An electron in an orthorhombic nanocrystal with 10 facets

In nm, the crystal is cut out by x ≤ 4, x + y ≤ 5 and y + z ≤ 4, with their images under all sign changes. Bound the lowest eigenvalue λ of the continuum −∇² with hard walls, and the confinement energy 38.1λ/m meV for an effective mass of m = 0.04 electron masses.

Bounds are rounded outwards (lower ones down, upper ones up). Gaps, percentages and energies in meV come from the printed bounds.

facet | copies | corners | area | distance from (0, 0, 0) | copies×area/distance
x = 4 | 2 | (4, −1, −3), (4, 0, −4), (4, 1, −3), (4, 1, 3), (4, 0, 4), (4, −1, 3) | 14 | 4 | 7
x + y = 5 | 4 | (4, 1, −3), (1, 4, 0), (4, 1, 3) | 9√2 | 5√2/2 | 72/5
y + z = 4 | 4 | (−1, 4, 0), (−4, 1, 3), (−4, 0, 4), (4, 0, 4), (4, 1, 3), (1, 4, 0) | 23√2 | 2√2 | 46

The volume is 112/3 + 60 + 368/3 = 220, and a ball of that volume has a lower level (Faber–Krahn), so λ ≥ 0.7037. A trial state that is constant on scaled copies of the surface gives λ ≤ π²Σ(area/distance)/(3×volume) ≈ π²×67.400/(3×220.00), at most 1.008.

The section at height z or −z has the area S = 46 − 4z − 2z² for 0 ≤ z ≤ 3 and 64 − 16z for 3 ≤ z ≤ 4. By Faber–Krahn in the plane it costs at least V = (2.4048255…)²π/S, so the lowest level of −f″ + Vf is a lower bound. With each slab's least V, integrate −f″ + Vf = 0.646f downwards from f(4) = 0:

down to z | largest S | V ≥ | −f′/f
3.75 | 4.000 | 4.54 | 4.32
3.5 | 8.000 | 2.27 | 2.30
3.25 | 12.00 | 1.51 | 1.61
3 | 16.00 | 1.13 | 1.24
2.75 | 19.875 | 0.914 | 0.996
2.5 | 23.50 | 0.773 | 0.823
2.25 | 26.875 | 0.676 | 0.689
2 | 30.00 | 0.605 | 0.579
1.75 | 32.88 | 0.552 | 0.485
1.5 | 35.50 | 0.511 | 0.402
1.25 | 37.88 | 0.479 | 0.327
1 | 40.00 | 0.454 | 0.258
0.75 | 41.88 | 0.433 | 0.192
0.5 | 43.50 | 0.417 | 0.128
0.25 | 44.88 | 0.404 | 0.065
0 | 46.00 | 0.394 | 0.0021

With no node and f still growing at the middle, λ ≥ 0.646. Among states even under x → −x, y → −y and z → −z, Liu's Crouzeix–Raviart bound (9807 faces) puts the first two levels above 0.769 and 1.9. Given the second, Lehmann–Goerisch turns each Ritz upper bound into a lower one, here with polynomials on 63 tetrahedra:

degree | functions | lower | upper | gap/upper | time
2 | 88 | 0.803 | 0.822 | 2.3% | 10 ms
3 | 291 | 0.81075 | 0.81139 | 0.079% | 30 ms
4 | 684 | 0.810993 | 0.811094 | 0.012% | 60 ms
6 | 2292 | 0.811038 | 0.811051 | 0.0016% | 0.4 s

With 0.811038 ≤ λ ≤ 0.811051, the energy is 772.513 to 772.527 meV, of which Faber–Krahn proves 87% and the slices 80%. The lowest level that is odd under x → −x lies in [1.36091, 1.36130], by the same method, so it is 523.74 to 524.13 meV higher. The lowest level that is odd under y → −y lies in [1.81952, 1.81995], by the same method, so it is 960.56 to 960.99 meV higher. The lowest level that is odd under z → −z lies in [1.71313, 1.71355], by the same method, so it is 859.23 to 859.65 meV higher.